Model of an ion on its carrier and first blue sideband with a Stark term: fourth level of a sector

A doublet (σz = ±1, σ₊ = σ₋† = |↑⟩⟨↓|) couples to an untruncated oscillator a. In units of a's quantum,
H = a†a + 0.1σz − 0.1σz a†a + 0.5(σ₊ + σ₋) + 0.2(a†σ₊ + aσ₋).
Enclose the fourth-lowest eigenvalue E among the states that H connects to |0,↑⟩ (no quanta).

Bounds are rounded outwards (lower ones down, upper ones up). Gaps come from the printed numbers.

aσ₋ annihilates |0,↑⟩, and σ₋ and a†σ₊ alternately generate |0,↑⟩, |0,↓⟩, |1,↑⟩, |1,↓⟩, |2,↑⟩, …. In this chain d(n) = ⟨n|H|n⟩ and β(n) = ⟨n−1|H|n⟩², counting sites from 0.
|j,↑⟩: d(2j) = j + 0.1 − 0.1j = 0.9j + 0.1, β(2j) = 0.04j.
|j,↓⟩: d(2j+1) = j − 0.1 + 0.1j = 1.1j − 0.1, β(2j+1) = 0.25.
Thus d = 0.1, −0.1, 1, 1, 1.9, 2.1, 2.8, 3.2, … and β = 0, 0.25, 0.04, 0.25, 0.08, 0.25, 0.12, 0.25, ….

For any weight q > 0, a link can lower the energy by at most qψ(n)² + (β/q)ψ(n−1)², by a completed square. So H ≥ diag R, with R(n) = d(n) − q(n) − β(n+1)/q(n+1) and q(0) = 0. For the tail, q(2j) = 0.25j and q(2j+1) = 0.5 give
R(2j) = 0.9j + 0.1 − 0.25j − 0.5 = 0.65j − 0.4,
R(2j+1) = 1.1j − 0.1 − 0.5 − 0.16 = 1.1j − 0.76.
Beyond site 7, R(n) ≥ R(8) = 2.2 ≥ x = 1.345, so there the pivots of H − x, eliminated inwards by p(n) = d(n) − x − β(n+1)/p(n+1), are at least q(n). From q(8) = 1, rounding down:
p(7): 1.855 − 0.16/1 → 1.695
p(6): 1.455 − 0.25/1.695 → 1.307
p(5): 0.755 − 0.12/1.307 → 0.663
p(4): 0.555 − 0.25/0.663 → 0.177
p(3): −0.345 − 0.08/0.177 → −0.797
p(2): −0.345 + 0.25/0.797 → −0.032
p(1): −1.445 + 0.04/0.032 → −0.195
p(0): −1.245 + 0.25/0.195 → 0.037
With three negative pivots, Sylvester's law of inertia allows at most three levels below x, so E ≥ 1.345.

Cutting the chain after site 7 can only raise each level (Ritz). At x = 1.347, rounding up:
p(7): 1.853 → 1.853
p(6): 1.453 − 0.25/1.853 → 1.319
p(5): 0.753 − 0.12/1.319 → 0.663
p(4): 0.553 − 0.25/0.663 → 0.176
p(3): −0.347 − 0.08/0.176 → −0.801
p(2): −0.347 + 0.25/0.801 → −0.034
p(1): −1.447 + 0.04/0.034 → −0.27
p(0): −1.247 + 0.25/0.27 → −0.321
Four are negative, so E < 1.347.

Likewise, with more digits and enough sites to converge, for levels 1 to 5:
level | uncoupled | lower | upper
1 | −0.1 | −0.5277 | −0.5276
2 | 0.1 | 0.4052 | 0.4053
3 | 1 | 0.5737 | 0.5738
4 | 1 | 1.3457 | 1.3458
5 | 1.9 | 1.6184 | 1.6185
Levels 2 and 3 stay at least 0.168 apart.

Levels 3 to 5 have the mean spacing D ≈ 0.522. Each row is a separate certificate, whose pivots keep more digits than the worked ones.
last site kept | lower (pivots) | upper (chain cut there) | gap/D | time
3 | 0.90 (tail) | 1.52 | 1.2 | 2 ms
4 | 1.28 | 1.44 | 0.31 | 2 ms
5 | 1.331 | 1.361 | 0.057 | 2 ms
7 | 1.34562 | 1.34579 | 3.3e-4 | 2 ms
8 | 1.345702 | 1.345722 | 3.8e-5 | 3 ms
10 | 1.345718704 | 1.345718715 | 2.1e-8 | 3 ms
(tail): set by the least R further out.

The uncertified eigenvector's largest weights are 33% on |2,↑⟩, 33% on |1,↑⟩ and 19% on |2,↓⟩, with ⟨a†a⟩ ≈ 1.54 and ⟨σz⟩ ≈ 0.347.